A particle in a decomino

· A B ·
C D E F
G H I ·
J · · ·

A to J are unit squares. Bound the lowest eigenvalue λ of the continuum −∇² in the lettered region, with ψ = 0 on its walls. Where is the coarse lower bound's slack?

Bounds are rounded outwards (lower ones down, upper ones up). Gaps come from the printed bounds.

Enlarging the region lowers λ, so the enclosing 4×4 box gives λ ≥ π²(1/16 + 1/16) ≥ 1.233. Rounding it into a disc of the same area 10 also lowers it (Faber–Krahn), so λ ≥ 2.4048²π/10 ≥ 1.816. Along a wall-to-wall chord of length ℓ, the kinetic energy is at least π²/ℓ² per unit probability. Summed over the axis-parallel chords through a point, 1/ℓ² is 1/16 + 1/9 = 25/144 in C, D and E; 1/9 + 1/9 = 2/9 in G, H and I; 1/9 + 1/4 = 13/36 in A and B; 1/16 + 1 = 17/16 in F; 1/9 + 1 = 10/9 in J. So λ ≥ 25π²/144 ≥ 1.713.

The inscribed 2×3 rectangle ABDEHI gives λ ≤ 13π²/36 ≤ 3.565. A better trial state mixes the normalized ground states of three rectangles, each extended by zero: u₁ on ABDEHI (2×3, level 3.565), u₂ on CDEGHI (3×2, level 3.565) and u₃ on CDEF (4×1, level 10.49). Where they overlap, (∫uᵢuⱼ, ∫∇uᵢ·∇uⱼ) is (0.656, 1.44) for u₁u₂; (0.607, 1.05) for u₁u₃; (0.534, 1.65) for u₂u₃. These are rounded to the safe side, and ψ = 10u₁ + 9u₂ + u₃ has ∫ψ² ≥ 321.832 and ∫|∇ψ|² ≤ 965.655, so λ ≤ 3.001.

Hersch's method gives each shared edge its own number p, and adds p∫ψ² over that edge to the energy on one side and −p∫ψ² on the other, which changes nothing in total. Each square then separates into intervals with these Robin coefficients at their ends (∞ at walls), and λ is at least the lowest square's level. The table gives each interval's two coefficients and its ground state, with rounded constants and coordinates measured within the square, and adds up the exact levels, each rounded down.

square | x ends: ground state | y ends: ground state | level ≥
A | (∞, 0.1): sin(1.63x) | (−1.1, ∞): sinh(0.553(1−y)) | 2.663 − 0.307 = 2.356
B | (−0.1, ∞): sin(1.50(1−x)) | (−0.9, ∞): sin(0.542(1−y)) | 2.263 + 0.294 = 2.557
C | (∞, −1.2): sinh(0.790x) | (0.3, ∞): sin(1.74(1−y)) | −0.625 + 3.032 = 2.407
D | (1.2, 0.2): cos(1.04x − 0.85) | (0.4, 1.1): cos(1.12y − 0.34) | 1.090 + 1.253 = 2.343
E | (−0.2, 2.7): sin(1.02(1−x) + 0.36) | (0.7, 0.9): cos(1.18y − 0.53) | 1.033 + 1.401 = 2.434
F | (−2.7, ∞): sinh(2.67(1−x)) | (∞, ∞): sin(πy) | −7.153 + 9.869 = 2.716
G | (∞, −0.4): sin(1.26x) | (2.7, −0.3): sin(0.927y + 0.33) | 1.598 + 0.859 = 2.457
H | (0.4, 0.4): cos(0.866x − 0.43) | (∞, −0.4): sin(1.26y) | 0.749 + 1.598 = 2.347
I | (−0.4, ∞): sin(1.26(1−x)) | (∞, −0.7): sin(0.921y) | 1.598 + 0.847 = 2.445
J | (∞, ∞): sin(πx) | (∞, −2.7): sinh(2.67y) | 9.869 − 7.153 = 2.716

Hence λ ≥ 2.343, set by D. Subdividing tightens this. Each row below uses the optimal p on its grid for the lower bound, and Rayleigh–Ritz with piecewise biquadratic functions for the upper one. Graded parts grow as 1:3:5:… from both ends.

parts per side | numbers p | functions | lower | upper | gap/upper | time
1 | 12 | 25 | 2.398 | 2.607 | 8.0% | 8 ms
2 equal | 64 | 129 | 2.462 | 2.581 | 4.6% | 20 ms
4 equal | 288 | 577 | 2.513 | 2.571 | 2.3% | 40 ms
8 equal | 1216 | 2433 | 2.541 | 2.567 | 1.0% | 0.1 s
8 graded | 1216 | 2433 | 2.551 | 2.565 | 0.55% | 0.1 s
16 graded | 4992 | 9985 | 2.5601 | 2.5638 | 0.14% | 0.7 s

The certificate's 2.343 closes 70% of the gap between Faber–Krahn's 1.816 and the upper bound 2.5638.

With undivided squares, the best p makes all 10 levels equal, and their Lagrange multipliers act as probabilities. On the best trial state the 10 inequalities have a total slack of 2.5638 − 2.398 ≈ 0.17. The shares, uncertified, are:

square | multiplier | trial probability | slack
D | 33.6% | 34.2% | 41.4%
E | 21.4% | 21.4% | 26.3%
H | 15.3% | 16.2% | 2.9%
I | 6.2% | 7.0% | 2.8%
A | 6.1% | 5.7% | 5.9%
C | 5.5% | 5.3% | 6.2%
B | 5.4% | 4.9% | 2.1%
G | 5.5% | 4.7% | 8.7%
F | 0.8% | 0.5% | 2.6%
J | 0.2% | 0.1% | 1.1%